A sum of squares for a compass model on a pentagon

Each site has a spin ½ with Pauli matrices X, Y, Z, and a string is a product of these. Enclose the lowest eigenvalue E₀ of
  H = −2Y₁Y₂ − 2X₁X₅ − 2Z₂Z₃ − 2X₃X₄ − Z₄Z₅

Bounds are rounded outwards (lower ones down, upper ones up). Unless stated otherwise, percentages come from the rounded numbers as printed.

Giving each term its own lowest eigenvalue, E₀ ≥ −9. The aim is to write the energy as a constant plus squares A†A, whose means cannot be negative. In A†A, two strings with real coefficients leave a cross term only if they commute, and a relative factor i reverses that. Take
  A₁ = Y₁Y₂ − Z₂Z₃ + iY₁X₂Z₃ + 2iZ₂Y₃X₄ + 2iZ₁Y₂X₅ − iX₃Y₄Z₅ + iX₁Z₄Y₅
    A₁†A₁ = 13 + 2Z₂Z₃ − 4Y₁X₂Y₃X₄ − 4X₁X₅ + 2Z₁Y₂Z₄Y₅ + 2Y₁Y₂ − 4X₃X₄ − 4Z₁X₂Z₃X₅ − 2Z₂Y₃Y₄Z₅ − 4Y₁Y₂X₃X₄ − 4X₁Z₂Z₃X₅ − 4Z₂Z₃Z₄Z₅ − 4Y₁Y₂Z₄Z₅ − 2X₁X₃X₄X₅
  A₂ = 10 − 5Y₁Y₂ − 2X₁X₅ − 5Z₂Z₃ − 2X₃X₄ − 2Z₄Z₅ + 2iZ₂Y₃X₄ − 2iZ₁Y₂X₅
    A₂†A₂ = 170 − 92Y₁Y₂ − 60X₁X₅ − 92Z₂Z₃ − 60X₃X₄ − 40Z₄Z₅ + 20Y₁Y₂X₃X₄ + 20Y₁Y₂Z₄Z₅ + 20Y₁X₂Y₃X₄ + 20X₁Z₂Z₃X₅ + 8X₁X₃X₄X₅ + 20Z₂Z₃Z₄Z₅ + 20Z₁X₂Z₃X₅ + 8Z₂Y₃Y₄Z₅ − 8Z₁Y₂Z₄Y₅
Let W = 5A₁†A₁ + A₂†A₂, and compare it with the energy term by term:
operator | coefficient in W | in 40H
Y₁Y₂ | 5·2 − 92 = −82 | −80
X₁X₅ | 5·(−4) − 60 = −80 | −80
Z₂Z₃ | 5·2 − 92 = −82 | −80
X₃X₄ | 5·(−4) − 60 = −80 | −80
Z₄Z₅ | −40 | −40
Y₁X₂Y₃X₄ | 5·(−4) + 20 = 0 | 0
Z₁Y₂Z₄Y₅ | 5·2 − 8 = 2 | 0
Z₁X₂Z₃X₅ | 5·(−4) + 20 = 0 | 0
Z₂Y₃Y₄Z₅ | 5·(−2) + 8 = −2 | 0
Y₁Y₂X₃X₄ | 5·(−4) + 20 = 0 | 0
X₁Z₂Z₃X₅ | 5·(−4) + 20 = 0 | 0
Z₂Z₃Z₄Z₅ | 5·(−4) + 20 = 0 | 0
Y₁Y₂Z₄Z₅ | 5·(−4) + 20 = 0 | 0
X₁X₃X₄X₅ | 5·(−2) + 8 = −2 | 0
1 | 5·13 + 170 = 235 | 0
So 40H = W − 235 + 2Y₁Y₂ + 2Z₂Z₃ − 2Z₁Y₂Z₄Y₅ + 2Z₂Y₃Y₄Z₅ + 2X₁X₃X₄X₅. As ⟨W⟩ ≥ 0 and no string's mean exceeds 1 in size, E₀ ≥ (−235 − 2 − 2 − 2 − 2 − 2)/40 = −49/8 = −6.125.

For an upper bound, take these blocks side by side (unnormalized, with Z = 1 on ↑):
  5|↑↑↑⟩ + 3|↓↑↓⟩ − 2|↓↓↑⟩ on sites 1, 2 and 5, with ⟨Z₂⟩ = ⟨X₁X₅⟩ = 15/19, ⟨Z₅⟩ = ⟨Y₁Y₂⟩ = 10/19
  5|↑↑⟩ + 2|↓↓⟩ on sites 3 and 4, with ⟨Z₃⟩ = ⟨Z₄⟩ = 21/29, ⟨X₃X₄⟩ = 20/29
A term's mean is the product of its parts' means in the blocks. This gives ⟨H⟩ = −2·(10/19) − 2·(15/19) − 2·(15/19)·(21/29) − 2·(20/29) − (21/29)·(10/19) = −3050/551 ≤ −5.5353.

Hence −6.125 ≤ E₀ ≤ −5.5353, a gap of 11% of the trial energy's depth below the spectrum's mean (at 0). Numerically (uncertified) E₀ ≈ −5.6539, so the lower bound has 80% of the slack. Of the unrounded lower bound's slack in the ground state, in shares rounded to add up, the squares in turn hold 24%, 7%, and the leftover terms 69%.